Local energies of the spin-(½, 1) Heisenberg chain with a staggered field along z

Each cell n ∈ ℤ has spins aₙ and bₙ of lengths ½ and 1 (ħ = 1), and

H = Σₙ [aₙ·bₙ + bₙ·aₙ₊₁ + 0.25 aᶻₙ − 0.25 bᶻₙ].

Bound the ground-state energy per cell, e, by Barta's inequality with Jastrow functions.

Bounds are rounded outwards (lower ones down, upper ones and ⟨H⟩ up). Gaps come from the printed bounds.

Turning every aₙ by π about z leaves no positive off-diagonal element. The ground state is then nonnegative, so for any ψ > 0, e is an average of the local energy Hψ/ψ per cell over configurations, and at least its minimum. For spins of length s and z component m, put ψ = φ Π √binomial(2s, s + m). A step from m to m ± 1 then contributes s ∓ m in place of a square root. A pattern lists the sites in the order a₁, b₁, a₂, … and repeats. In patterns, +, 0 and − are m = 1, 0 and −1.

For φ = 1 the local energy is 0.875 on ↑+, −0.875 on ↑0, −2.625 on ↑−, −3.375 on ↓+ and −2.25 on ↓+↓0, and a search of all patterns finds nothing lower than −3.375.

For φ = Πₙ u^(bᶻₙ) v^((bᶻₙ)²), lowering aᶻₙ and raising bᶻₙ multiplies φ by u v^(2bᶻₙ + 1); lowering bᶻₙ and raising aᶻₙ₊₁, by u⁻¹ v^(−2bᶻₙ + 1) (with the values before the move).

pattern | local energy | at u = 4/3, v = 5/3
↑+ | 0.875 | 0.8750
↑0 | 0.125 − uv | −2.0972
↑− | −0.625 − 2uv⁻¹ | −2.2250
↓+ | −1.375 − 2u⁻¹v⁻¹ | −2.2750
↑0↑− | −0.25 − uv⁻¹ − 0.5uv | −2.1611

Each piece of the local energy depends on at most two consecutive spins, so a configuration is a path through overlapping words, and the lowest is a cycle. The table shows a few, including the lowest from a search of them all, the pattern ↓+, so e ≥ −2.275.

For φ = Πₙ u^(bᶻₙ) v^(2 (aᶻₙbᶻₙ + bᶻₙaᶻₙ₊₁)), lowering aᶻₙ and raising bᶻₙ multiplies φ by u v^(−2bᶻₙ₋₁ − 2bᶻₙ + 2aᶻₙ₊₁ − 1); lowering bᶻₙ and raising aᶻₙ₊₁, by u⁻¹ v^(−2aᶻₙ + 2bᶻₙ + 2bᶻₙ₊₁ − 1).

pattern | local energy | at u = 8/5, v = 7/9
↑+ | 0.875 | 0.8750
↑0 | 0.125 − u | −1.4750
↑− | −0.625 − 2uv⁴ | −1.7960
↓+ | −1.375 − 2u⁻¹v⁴ | −1.8324
↑+↓− | −0.5(u⁻¹v⁻² + uv⁻²) | −1.83903

With words of four spins, the search finds no cycle below the pattern ↑+↓−, so e ≥ −1.8391.

A matrix-product state of bond dimension 32 gives e ≤ −1.74527. Each row below optimizes one factor for every product of z components of its type, but for the conserved total, whose factor affects only ⟨H⟩ and is tuned for that. Distances count places in the order above. The factors printed above were simplified, so a row of the same type can do better. A gap is the distance to −1.74527 as a fraction of |e| ≈ 1.74527.

products | factors | e ≥ | gap | some lowest patterns | ⟨H⟩ in ψ | time without ⟨H⟩
one site | 2 | −2.226 | 28% | ↑0, ↑−, ↓+ | −0.953 | 0.01 s
pairs, distance ≤ 1 | 4 | −1.835 | 5.1% | ↑−, ↓+, ↑+↓− | −1.483 | 0.02 s
pairs, distance ≤ 2 | 6 | −1.792 | 2.7% | ↓+, ↑+↓−, ↑0↓0 | −1.505 | 0.02 s
pairs, distance ≤ 3 | 8 | −1.784 | 2.2% | ↓+, ↑+↓−, ↑−↓+ | −1.537 | 0.04 s
pairs, distance ≤ 4 | 10 | −1.780 | 2.0% | ↓+, ↑0↓+↓0, ↑0↓+↓+↓0 | −1.548 | 0.2 s
degree ≤ 4, distance ≤ 1 | 6 | −1.807 | 3.5% | ↑−, ↓+, ↑+↓0 | −1.506 | 0.02 s
degree ≤ 4, distance ≤ 2 | 16 | −1.775 | 1.7% | ↑0, ↓+, ↑+↓0 | −1.573 | 0.1 s

So local energies and that state give −1.775 ≤ e ≤ −1.74527. The lower bound comes from the optimized factors of the row “degree ≤ 4, distance ≤ 2”, by a separate certificate that is not printed. For comparison, locally translation-invariant density matrices on seven spins give e ≥ −1.74586 (1 s), a gap of 0.00059, which is 50 times narrower than the 0.02973 of local energies. Altogether, with those density matrices, −1.74586 ≤ e ≤ −1.74527.